A particle in a polyiamond of 26 triangles

·· ·· ·· ·· ▲A ·· ·· ··
·· ▲B ▼C ▲D ▼E ▲F ▼G ··
·· ▼H ▲I ▼J ▲K ▼L ▲M ··
▼N ▲O ▼P ▲Q ▼R ▲S ▼T ▲U
▲V ▼W ▲X ▼Y ·· ▼Z ·· ··

These equilateral triangles of side 1 are joined along their common edges. Bound the lowest eigenvalue λ₁ of the continuum −∇² with hard walls. Is the uncorrected Crouzeix–Raviart level a lower bound?

Bounds are rounded outwards (lower ones down, upper ones up), and the tabulated levels μ are rounded down. Gaps and percentages come from the printed numbers.

The area is 13√3/2, so Faber–Krahn gives λ₁ ≥ 1.613. Along the three lattice directions, chord lengths ℓ are at most (4, 4, 4) in R; (5, 4, 3) in D, E, J and P; (4, 4, 3) in F, K, L and Q. Each chord costs at least π²/ℓ², |∇ψ|² is 2/3 of the three squared derivatives' sum, and no triangle, listed or not, has a smaller Σ1/ℓ² than the first, so λ₁ ≥ (2π²/3)(1/16 + 1/16 + 1/16) ≥ 1.233.

Crouzeix–Raviart functions are linear on each triangle and match only at edge midpoints. Their lowest level μ obeys μu = 16u − 4s, where s sums u over the other edges of an edge's two triangles. By Collatz–Wielandt, the largest s/u for any positive u on the 30 inner edges bounds μ from below:

edge | u | s | s/u ≤
AE | 27 | 49 + 44 = 93 | 3.445
BC | 15 | 16 + 37 = 53 | 3.534
BH | 16 | 15 + 42 = 57 | 3.563
CD | 37 | 15 + 49 + 67 = 131 | 3.541
DE | 49 | 27 + 37 + 67 + 44 = 175 | 3.572
DJ | 67 | 37 + 49 + 71 + 81 = 238 | 3.553
EF | 44 | 27 + 49 + 28 + 53 = 157 | 3.569
FG | 28 | 44 + 53 = 97 | 3.465
FL | 53 | 44 + 28 + 72 + 43 = 187 | 3.529
HI | 42 | 16 + 71 + 63 = 150 | 3.572
IJ | 71 | 67 + 42 + 63 + 81 = 253 | 3.564
IP | 63 | 42 + 71 + 49 + 62 = 224 | 3.556
JK | 81 | 67 + 71 + 72 + 79 = 289 | 3.568
KL | 72 | 53 + 81 + 79 + 43 = 256 | 3.556
KR | 79 | 81 + 72 + 68 + 60 = 281 | 3.557
LM | 43 | 53 + 72 + 28 = 153 | 3.559
MT | 28 | 43 + 38 + 19 = 100 | 3.572
NO | 22 | 49 + 28 = 77 | 3.500
OP | 49 | 63 + 22 + 28 + 62 = 175 | 3.572
OW | 28 | 22 + 49 + 13 + 16 = 100 | 3.572
PQ | 62 | 63 + 49 + 68 + 41 = 221 | 3.565
QR | 68 | 79 + 62 + 41 + 60 = 242 | 3.559
QY | 41 | 62 + 68 + 16 = 146 | 3.561
RS | 60 | 79 + 68 + 38 + 28 = 213 | 3.550
ST | 38 | 28 + 60 + 28 + 19 = 135 | 3.553
SZ | 28 | 60 + 38 = 98 | 3.500
TU | 19 | 28 + 38 = 66 | 3.474
VW | 13 | 28 + 16 = 44 | 3.385
WX | 16 | 28 + 13 + 16 = 57 | 3.563
XY | 16 | 41 + 16 = 57 | 3.563

So μ ≥ 16 − 4×25/7 = 12/7, from DE, HI, MT, OP and OW. Liu's bound 1/λ₁ ≤ 1/μ + (0.1893h)² allows for what such functions miss on triangles of side h. With h = 1 it gives λ₁ ≥ 1.615. From above, take a continuous piecewise linear ψ with these values on the lattice with h = 1/2, where dots lie on the wall:

                     ·
                   ·   ·
         ·   ·   ·   3   ·   ·   ·
       ·   4   7   9   7   3   ·
     ·   4  10  14  14   9   ·
       ·   8  15  17  14   8   ·
 ·   ·   ·  11  16  15  11   5   ·
   ·   2   7  11  11   9   6   2   ·
     ·   4   6   6   ·   3   ·   ·   ·
   ·   1   3   3   ·   ·   ·
 ·   ·   ·   ·   ·       ·

With Σψ² = 2920 and Σψψ′ = 7499 over neighbouring pairs, λ₁ ≤ 32(8760 − 7499)/(8760 + 7499) ≤ 2.482. On finer meshes, the same two methods give:

h | edges | μ | lower | upper | gap/upper | time
1/2 | 138 | 2.050 | 2.013 | 2.472 | 19% | 10 ms
1/4 | 588 | 2.1558 | 2.145 | 2.311 | 7.2% | 20 ms
1/8 | 2424 | 2.19743 | 2.1947 | 2.2569 | 2.8% | 50 ms
1/16 | 9840 | 2.2139 | 2.2132 | 2.2377 | 1.1% | 0.5 s (also bounding λ₂ to λ₅)

Given λ₂ ≥ 4.73 from the last mesh, Lehmann–Goerisch with 2737 quartic functions narrows this to 2.22535 ≤ λ₁ ≤ 2.22546.

At h = 1, μ ≈ 1.781. With λ₁ ≈ 2.2254, and from h = 1 to 1/16, μ/λ₁ − 1 is −20%, −7.9%, −3.1%, −1.3% and −0.52%. So μ isn't seen to exceed λ₁ on these meshes, though only Liu's term guarantees a bound. That term accounts for 17% of the slack at h = 1/2 and 5.7% at 1/16.